Deep tunnelling of CD₃ in 2-ethylthiophene

The CD₃ group of 2-ethylthiophene (SMILES CCc1cccs1), with the dihedral S–C–C–C near 70°, turns about its C–C bond. In cm⁻¹, on 2π-periodic functions,

H = −2.72 d²/dφ² + V, V = 1166(1 − cos 3φ)/2 + 7(1 − cos 6φ)/2.

V was fitted to MP2/def2-TZVP energies along a relaxed scan, and F = 2.72 comes from the reduced moment of inertia; the rounded numbers define H.

The ground state, of energy E₀, has period 2π/3. The lowest level whose state gains a phase exp(2πi/3) over that angle lies higher by δ. Bound δ without subtracting two energies. All claims are about this model, not about experiment.

Bounds on E₀, δ and the integrals M and R are rounded outwards (lower ones down, upper ones up), but the tabulated q± and ψ± to the nearest. Ratios, percentages and bounds on δ come from the printed numbers.

Put θ = 3φ, let ψ be the ground state, and write M = ∫ψ² dθ and R = ∫ψ⁻² dθ over one period. Write the other state as fψ, with f(θ + 2π) = exp(2πi/3)f(θ). Then δ = min 24.48∫ψ²|f′|²/∫ψ²|f|². Over any period f changes by √3|f|, so by Cauchy–Schwarz 3|f|² ≤ R∫ψ²|f′|², and δ ≥ 73.44/(MR). Since 4·7 < 1166, V rises all the way from θ = 0 to π, and ψ falls. Now try f = 1 + (exp(2πi/3) − 1)t, with t(θ) = R⁻¹∫₀^θ ψ⁻². It has |f|² = 1 − 3t(1 − t), and ψ²t ≤ θ/R up to π, so ∫ψ²|f|² ≥ M − 3π²/R and δ ≤ 73.44/(MR − 3π²).

A rough E₀ is enough. With c = cos θ, exp(3.36c) has local energy 313.6306 − 500.7472c + 269.3694c² ≥ 80.9, which is Barta's lower bound. The state cos^12(θ/2) has ⟨c⟩ = 12/13 and energy 24.48·12²/92 + 1166/26 + 7·25/(13·14) ≈ 38.32 + 44.85 + 0.96. So 80.9 ≤ E₀ ≤ 84.2.

Start at the barrier top with ψ = 1, ψ′ = 0, and follow ψ″ = qψ, q = (V − E₀)/24.48, into the well. By Sturm's comparison a larger q makes ψ larger. On 8 steps of 22.5°, use q₊ = (max V − 80.9)/24.48 or q₋ = (min V − 84.2)/24.48, with values of ψ± at each step's end:

θ | V | q₋ | q₊ | ψ₋ | ψ₊
180° to 157.5° | 1166.0 to 1122.6 | 42.42 | 44.33 | 6.49 | 6.87
157.5° to 135° | 1122.6 to 998.7 | 37.36 | 42.56 | 73.5 | 89.4
135° to 112.5° | 998.7 to 812.1 | 29.73 | 37.49 | 663 | 1020
112.5° to 90° | 812.1 to 590.0 | 20.66 | 29.87 | 4340 | 9260
90° to 67.5° | 590.0 to 365.9 | 11.51 | 20.80 | 19100 | 60900
67.5° to 45° | 365.9 to 174.3 | 3.679 | 11.64 | 53200 | 270000
45° to 22.5° | 174.3 to 45.4 | −1.585 | 3.814 | 90500 | 759000
22.5° to 0° | 45.4 to 0.0 | −3.440 | −1.450 | held | 1310000

The first entries are cosh(6.513π/8) and cosh(6.658π/8). ψ₋ is held constant from the step on which it would turn down, since the true ψ keeps rising. Integrating exactly, M ≤ 2∫ψ₊² ≤ 1.12×10¹² and R ≤ 2∫ψ₋⁻² ≤ 0.3072, which already proves δ ≥ 2.13×10⁻¹⁰ cm⁻¹. The table refines the steps, and its starred rows use 83.818 ≤ E₀ ≤ 83.821, from 13 plane waves and a Schur complement.

steps | M | R | δ | upper/lower | time
8 | [1.18×10¹⁰, 1.12×10¹²] | [0.3004, 0.3072] | [2.13×10⁻¹⁰, 2.08×10⁻⁸] | 98 | 2 ms
20 | [5.05×10¹⁰, 3.25×10¹¹] | [0.3005, 0.3024] | [7.47×10⁻¹⁰, 4.84×10⁻⁹] | 6.5 | 3 ms
100 | [1.04×10¹¹, 1.63×10¹¹] | [0.30076, 0.30142] | [1.49×10⁻⁹, 2.35×10⁻⁹] | 1.58 | 10 ms
500 | [1.20×10¹¹, 1.42×10¹¹] | [0.30083, 0.30134] | [1.71×10⁻⁹, 2.04×10⁻⁹] | 1.19 | 30 ms
2500 | [1.23×10¹¹, 1.38×10¹¹] | [0.30084, 0.30132] | [1.76×10⁻⁹, 1.99×10⁻⁹] | 1.13 | 200 ms
2500* | [1.247×10¹¹, 1.266×10¹¹] | [0.3012535, 0.3012616] | [1.925×10⁻⁹, 1.955×10⁻⁹] | 1.016 | 200 ms
20000* | [1.2553×10¹¹, 1.2577×10¹¹] | [0.3012568, 0.3012583] | [1.9382×10⁻⁹, 1.9420×10⁻⁹] | 1.0020 | 1.5 s

At 2500 steps the rough E₀ accounts for 87% of ln(upper/lower). In the end E₀ is known to 0.003 cm⁻¹ and δ to 3.8×10⁻¹², or 0.20% of itself; subtraction would need both levels to 14 digits (uncertified, it gives 1.9402×10⁻⁹). Half a tunnelling period of the CD₃ group in 2-ethylthiophene is about 0.0086 s. Mathieu's deep-well formula 146.88·√(2/π)·s^(3/4)·exp(−4√s), with s = 1166/24.48 ≈ 47.6307 and the term 7(1 − cos 6φ)/2 ignored, gives 2.18×10⁻⁹, or 1.12 times the lower bound.

Gaps and ratios use the printed bounds unless stated. Intermediate decimals and uncertified values are each rounded from full precision. The final bounds are the row with 20000 steps, and the worked staircase is the first row.